The transverse-field Ising model on a 13-site fragment of the triangular lattice, at Γ = 3

With Pauli matrices on 13 sites, H = C − Γ Σ Xᵢ and C = Σ J ZᵢZⱼ over 22 bonds:
J = 2 on 1–3, 2–3, 5–7, 5–8, 7–10, 8–10, 11–12, 11–13
J = 1 on 1–2, 3–4, 3–5, 4–6, 6–7, 6–9, 7–8, 9–11, 10–11, 12–13
J = −1 on 4–5, 4–7, 7–9, 9–10
Bound the lowest energy E₀.

Bounds are rounded outwards (lower ones down, upper ones up), and the values g(b) are rounded down before they are summed. Errors come from the printed bounds.

C is least, −18, in 4 configurations, such as {3,6,7,8,11} down, which frustrates 1–2, 4–7, 6–7, 7–8, 7–9, 12–13. So −18 − 13×3 = −57 ≤ E₀ ≤ −39, the energy with every X = 1. Give each site half of its bonds' energy, of size at most ½Σ|J|. Xᵢ anticommutes with that, so E₀ ≥ −5×√(3² + 1.5²) − 2×√(3² + 2²) − √(3² + 2.5²) − 4×√(3² + 3²) − √(3² + 4²) ≥ −49.858. That ignores frustration. Sharing out only 0.9C, and bounding the rest by C's minimum, E₀ ≥ −0.1×18 − 5×√(3² + 1.35²) − 2×√(3² + 1.8²) − √(3² + 2.25²) − 4×√(3² + 2.7²) − √(3² + 3.6²) ≥ −49.827.

No off-diagonal element is positive, so E₀ ≥ min Hψ/ψ over configurations, for any ψ > 0 (Barta). Take ψ = r^(C/2) with r = 0.869. If flipping site i raises C by 2bᵢ, then Hψ/ψ = Σ g(bᵢ) with g(b) = −b/2 − 3×0.869ᵇ, which is at least −4.976 at b = 8, −4.292 at 6, −3.987 at 5, −3.711 at 4, −3.469 at 3, −3.266 at 2, −3.107 at 1, −3 at 0, −2.953 at −1, −2.973 at −2, −3.072 at −3, −3.261 at −4, −3.554 at −5, −3.967 at −6, −5.225 at −8. The worst configuration at 8 of the 22 values of C:
C | configurations | down spins of the worst | Hψ/ψ
−18 | 4 | {3,6,7,8,11} | 4g(6) + g(3) + 2g(2) + 5g(1) + g(0) ≥ −45.704
−16 | 34 | {3,7,8,11} | 4g(6) + g(3) + g(2) + 4g(1) + 2g(0) + g(−1) ≥ −45.284
−14 | 116 | {1,3,7,8,11} | 3g(6) + 2g(3) + 2g(2) + 2g(1) + 2g(0) + 2g(−1) ≥ −44.466
−4 | 840 | {3,7,8} | 2g(6) + g(4) + g(3) + g(2) + 2g(1) + g(0) + g(−1) + g(−2) + 2g(−3) + g(−6) ≥ −44.281
4 | 656 | {3,6} | g(6) + g(4) + g(3) + g(2) + 2g(1) + 2g(−2) + 2g(−3) + g(−4) + g(−5) + g(−6) ≥ −43.824
6 | 692 | {3,5,6,7,8,10,11} | 2g(4) + 5g(1) + 2g(0) + g(−5) + 2g(−6) + g(−8) ≥ −45.67
10 | 272 | {1,4,9,12} | 2g(3) + g(1) + 4g(0) + 2g(−1) + g(−5) + 2g(−6) + g(−8) ≥ −44.664
24 | 8 | {4,6,9} | g(−1) + 2g(−2) + 4g(−3) + 2g(−4) + g(−5) + 3g(−6) ≥ −43.164
The other 14 values of C give at least −45.167, so Barta's bound is E₀ ≥ −45.704.

The eigenvector certifies −42.42404 ≤ E₀ ≤ −42.42403. It has mean X ≈ 0.92, and weight ≈ 0.0090 on the 4 minima of C. Optimized Barta and Rayleigh bounds, with sizes counted after symmetry, and errors from that upper end relative to the 3.42403 that it gains below −39:
  log ψ ∝ C (1 parameter): −45.694 (95.5%) and −42.331 (2.7%)
  a weight per bond (11 parameters): −43.958 (45%) and −42.372 (1.5%)
  + ZᵢZⱼ at distance 2 (22 parameters, 0.2 s): −42.926 (15%) and −42.4203 (0.11%)
  + all ZᵢZⱼ (32 parameters, 0.3 s): −42.757 (9.7%) and −42.4226 (0.042%)
  + any function of each bᵢ (48 parameters, 1 s): −42.531 (3.1%) and −42.4237 (<0.01%)
Minimizing ⟨H⟩ subject only to ⟨O†O⟩ ≥ 0 needs no enumeration. It gives −42.653 (6.7%; 103 moments) with O spanned by 1 and single Paulis, −42.653 (6.7%; 264 moments) with bond ZZ too and −42.4293 (0.15%; 1857 moments, 3 s) with all bond strings.

The two simple lower bounds at other fields, each retuned, with wC shared out among the sites and the rest bounded by C's minimum:
Γ | w | anticommutation ≥ | r | Barta ≥ | E₀ ≤
0.25 | 0.1 | −20.69 | 0.617 | −19.33 | −18.45
1 | 0.3 | −28.61 | 0.754 | −25.08 | −21.99
10 | 1 | −133.80 | 0.9527 | −132.35 | −131.09